The best order of 9 unequal parallel dipoles in a linear harmonic trap

9 classical particles move on the x axis: 3 of kind A (moment q = 1, trap energy 0.5x²), 5 of kind B (moment q = 4, trap energy 2x²) and 1 of kind C (moment q = 9, trap energy 4.5x²). A pair at distance r adds qq′/r³. Find the order in the ground state, and enclose its energy E₀.

Bounds, including the cost of other orders, are rounded outwards (lower ones down, upper ones up), and the closest rival's energy down and its slack up. Percentages come from the printed bounds.

Clusters first. Write each trap energy as kx²/2. The k total 32, so Lagrange's identity bounds the trap energy below by Σ_pairs kk′r²/64, and each pair can be minimized alone.
pair | number | energy | best r | minimum
AA | 3 | (1/64)r² + 1/r³ | 2.491 | 0.1617
AB | 15 | (1/16)r² + 4/r³ | 2.491 | 0.6466
AC | 3 | (9/64)r² + 9/r³ | 2.491 | 1.4549
BB | 10 | (1/4)r² + 16/r³ | 2.491 | 2.5864
BC | 5 | (9/16)r² + 36/r³ | 2.491 | 5.8194
So E₀ ≥ 69.50. The sum of a triple's three such pair energies has the minimum (certified as below) AAA 0.640 (×1), ABA 1.660 (×15), ACA 3.291 (×3), ABB 4.593 (×30), ACB 8.734 (×15), BBB 10.245 (×10), BCB 17.234 (×10). Each pair lies in 7 triples, and dividing the total by 7 gives E₀ ≥ 82.71. The 126 clusters of 4, divided by 21, give 97.09. The 126 clusters of 5, divided by 35, give 110.27.

In a fixed order each pair energy is convex in x′ − x, so it lies above its tangent at trial positions, a constant force 3qq′/r⁴. The particles then decouple. With G the net force on one from the others, minimizing kx²/2 − Gx gives E ≥ E_trial − Σ (kx − G)²/(2k) for that whole order. Take AABBCBBBA at −5.099, −4.181, −3.07, −1.802, −0.365, 1.038, 2.235, 3.535, 4.817. For each later particle, a row gives the distance, the pair energy and the force on that particle.
A₁ | 0.918, 1.29262, 4.22426 | 2.029, 0.47887, 0.70803 | 3.297, 0.11161, 0.10156 | 4.734, 0.08483, 0.05376 | 6.137, 0.01731, 0.00846 | 7.334, 0.01014, 0.00415 | 8.634, 0.00621, 0.00216 | 9.916, 0.00103, 0.00031
A₂ | 1.111, 2.91687, 7.87635 | 2.379, 0.29708, 0.37463 | 3.816, 0.16196, 0.12733 | 5.219, 0.02814, 0.01617 | 6.416, 0.01514, 0.00708 | 7.716, 0.00871, 0.00339 | 8.998, 0.00137, 0.00046
B₃ | 1.268, 7.84806, 18.56796 | 2.705, 1.81887, 2.01723 | 4.108, 0.2308, 0.16855 | 5.305, 0.10717, 0.0606 | 6.605, 0.05553, 0.02522 | 7.887, 0.00815, 0.0031
B₄ | 1.437, 12.13199, 25.32775 | 2.84, 0.6985, 0.73785 | 4.037, 0.24319, 0.18072 | 5.337, 0.10525, 0.05916 | 6.619, 0.01379, 0.00625
C₅ | 1.403, 13.03555, 27.8736 | 2.6, 2.04825, 2.36336 | 3.9, 0.60689, 0.46684 | 5.182, 0.06468, 0.03744
B₆ | 1.197, 9.32905, 23.38108 | 2.497, 1.0277, 1.23472 | 3.779, 0.07412, 0.05884
B₇ | 1.3, 7.28266, 16.80613 | 2.582, 0.23238, 0.27
B₈ | 1.282, 1.89844, 4.44252
particle | G | kx | slack
A₁ | −5.10269 | −5.099 | 6.8×10⁻⁶
A₂ | −4.18115 | −4.181 | 1.1×10⁻⁸
B₃ | −12.25828 | −12.28 | 5.9×10⁻⁵
B₄ | −7.26758 | −7.208 | 0.00044
C₅ | −3.21517 | −3.285 | 0.00027
B₆ | 4.12999 | 4.152 | 6.1×10⁻⁵
B₇ | 8.92086 | 8.94 | 4.6×10⁻⁵
B₈ | 14.1551 | 14.14 | 2.9×10⁻⁵
A₉ | 4.81892 | 4.817 | 1.8×10⁻⁶
The rows' pair energies sum to 2.00262 + 3.42927 + 10.06858 + 13.19272 + 15.75537 + 10.43087 + 7.51504 + 1.89844, and the trap adds 96.42353. The minimum for AABBCBBBA is therefore in [160.7155, 160.7165].

trial for AABBCBBBA | lower | upper | gap/E₀
equal spacing 1.2 from −5.1, matched to the equilibrium | −16 | 168 | 114%
equilibrium rounded to 0.1 | 156.7 | 160.9 | 2.6%
equilibrium rounded to 0.01 | 160.49 | 160.73 | 0.15%
equilibrium rounded to 0.001 | 160.71551 | 160.71644 | 0.00058%
Measured from the final upper bound, the cluster bounds leave 57%, 49%, 40% and 31%.

The closest rival, AABBBCBBA, taken at −5.19, −4.28, −3.17, −1.92, −0.74, 0.65, 2.11, 3.43, 4.72, has the unbalanced forces −0.071, 0.23, −0.329, 0.352, −0.629, 0.457, 0.243, −0.186, −0.006, so it can't go below its energy less its slack, 161.231 − 0.131 = 161.1. Certifying all 252 orders (up to reflection) at their equilibria, in interval arithmetic, took 0.6 s. The table has the lowest 14 and the highest two.
rank | order | spacings | E, at least
1 | AABBCBBBA | 0.92, 1.11, 1.27, 1.44, 1.40, 1.20, 1.30, 1.28 | 160.71641
2 | AABBBCBBA | 0.91, 1.10, 1.25, 1.18, 1.40, 1.46, 1.32, 1.29 | 161.229
3 | AABCBBBBA | 0.92, 1.12, 1.54, 1.39, 1.15, 1.18, 1.29, 1.28 | 163.74
4 | AAABBCBBB | 0.89, 0.79, 1.01, 1.23, 1.42, 1.41, 1.22, 1.36 | 164.00
5 | ABABCBBBA | 1.27, 0.96, 0.93, 1.43, 1.40, 1.20, 1.30, 1.28 | 164.13
6 | ABABBCBBA | 1.26, 0.95, 0.92, 1.17, 1.39, 1.46, 1.31, 1.29 | 164.80
7 | ABBACBBBA | 1.28, 1.29, 0.89, 1.07, 1.40, 1.19, 1.30, 1.28 | 165.20
8 | AABBCBBAB | 0.92, 1.11, 1.27, 1.43, 1.40, 1.19, 0.95, 0.99 | 165.31
9 | AABBBBCBA | 0.91, 1.10, 1.24, 1.16, 1.14, 1.39, 1.60, 1.30 | 165.34
10 | AAABBBCBB | 0.89, 0.78, 1.01, 1.21, 1.16, 1.39, 1.49, 1.38 | 165.53
11 | AABBBCBAB | 0.91, 1.10, 1.25, 1.18, 1.39, 1.45, 0.96, 1.00 | 165.66
12 | AAABCBBBB | 0.90, 0.79, 1.02, 1.50, 1.39, 1.16, 1.20, 1.35 | 165.95
13 | ABACBBBBA | 1.28, 0.98, 1.16, 1.39, 1.15, 1.18, 1.29, 1.28 | 166.39
14 | AABABCBBB | 0.91, 1.10, 0.92, 0.90, 1.41, 1.41, 1.22, 1.36 | 166.55
251 | BBBBAAABC | 1.32, 1.17, 1.10, 0.78, 0.56, 0.57, 0.80, 1.40 | 205.62
252 | BBBAAABBC | 1.31, 1.16, 0.79, 0.56, 0.56, 0.78, 1.11, 1.42 | 205.79
The first equilibrium's energy is at most 160.71642. So 160.71641 ≤ E₀ ≤ 160.71642, and the ground state is AABBCBBBA. Any inequivalent order costs at least 0.51 more, about 0.32% of E₀.